An electron in a hexagonal nanocrystal with 14 facets

In nm, the crystal is cut out by z ≥ −3, z ≤ 3, x + z ≤ 4 and 2x + z ≤ 6, with their images under rotations by 60° about z. Bound the lowest eigenvalue λ of the continuum −∇² with hard walls, and the confinement energy 38.1λ/m meV for an effective mass of m = 0.1 electron masses.

Bounds are rounded outwards (lower ones down, upper ones up). Gaps, percentages and energies in meV come from the printed bounds.

facet | copies | corners | area | distance from (0, 0, 0) | copies×area/distance
z = −3 | 1 | (−9/2, −3√3/2, −3), (0, −3√3, −3), (9/2, −3√3/2, −3), (9/2, 3√3/2, −3), (0, 3√3, −3), (−9/2, 3√3/2, −3) | 81√3/2 | 3 | 27√3/2
z = 3 | 1 | (−1, −√3/3, 3), (0, −2√3/3, 3), (1, −√3/3, 3), (1, √3/3, 3), (0, 2√3/3, 3), (−1, √3/3, 3) | 2√3 | 3 | 2√3/3
x + z = 4 | 6 | (2, −2√3/3, 2), (2, 2√3/3, 2), (1, √3/3, 3), (1, −√3/3, 3) | √6 | 2√2 | 3√3
2x + z = 6 | 6 | (9/2, −3√3/2, −3), (9/2, 3√3/2, −3), (2, 2√3/3, 2), (2, −2√3/3, 2) | 65√15/12 | 6√5/5 | 325√3/12

The volume is 81√3/2 + 2√3 + 8√3 + 65√3 = 231√3/2, and a ball of that volume has a lower level (Faber–Krahn), so λ ≥ 0.7497. A trial state that is constant on scaled copies of the surface gives λ ≤ π²Σ(area/distance)/(3×volume) ≈ π²×76.643/(3×200.05), at most 1.261.

The section at height z has the area S = 18√3 − 6√3 z + √3 z²/2 for −3 ≤ z ≤ 2 and 32√3 − 16√3 z + 2√3 z² for 2 ≤ z ≤ 3. By Faber–Krahn in the plane it costs at least V = (2.4048255…)²π/S, so the lowest level of −f″ + Vf is a lower bound. With each slab's least V, integrate −f″ + Vf = 0.825f downwards from f(3) = 0:

down to z | largest S | V ≥ | −f′/f
2.8 | 4.988 | 3.64 | 5.19
2.4 | 8.868 | 2.04 | 1.91
2 | 13.86 | 1.31 | 1.20
1.6 | 16.77 | 1.08 | 0.884
1.2 | 19.95 | 0.910 | 0.679
0.8 | 23.42 | 0.775 | 0.518
0.4 | 27.16 | 0.668 | 0.376
0 | 31.18 | 0.582 | 0.241
−0.4 | 35.47 | 0.512 | 0.103
−0.8 | 40.05 | 0.453 | −0.046
−1.2 | 44.89 | 0.404 | −0.223
−1.6 | 50.02 | 0.363 | −0.454
−2 | 55.43 | 0.327 | −0.810
−2.4 | 61.11 | 0.297 | −1.54
−2.8 | 67.07 | 0.270 | −4.85
−3 | 70.148 | 0.259 | −220

With no node, λ ≥ 0.825. Among states even under x → −x and y → −y, Liu's Crouzeix–Raviart bound (8383 faces) puts the first two levels above 0.842 and 1.59. Given the second, Lehmann–Goerisch turns each Ritz upper bound into a lower one, here with polynomials on 57 tetrahedra:

degree | functions | lower | upper | gap/upper | time
2 | 60 | 0.892 | 0.943 | 5.4% | 20 ms
3 | 219 | 0.9195 | 0.9214 | 0.21% | 40 ms
4 | 540 | 0.92044 | 0.92070 | 0.028% | 80 ms
6 | 1896 | 0.920584 | 0.920622 | 0.0041% | 0.3 s

With 0.920584 ≤ λ ≤ 0.920622, the energy is 350.742 to 350.757 meV, of which Faber–Krahn proves 81% and the slices 90%. The lowest level that is odd under x → −x lies in [1.72354, 1.72449], by the same method, so it is 305.91 to 306.29 meV higher.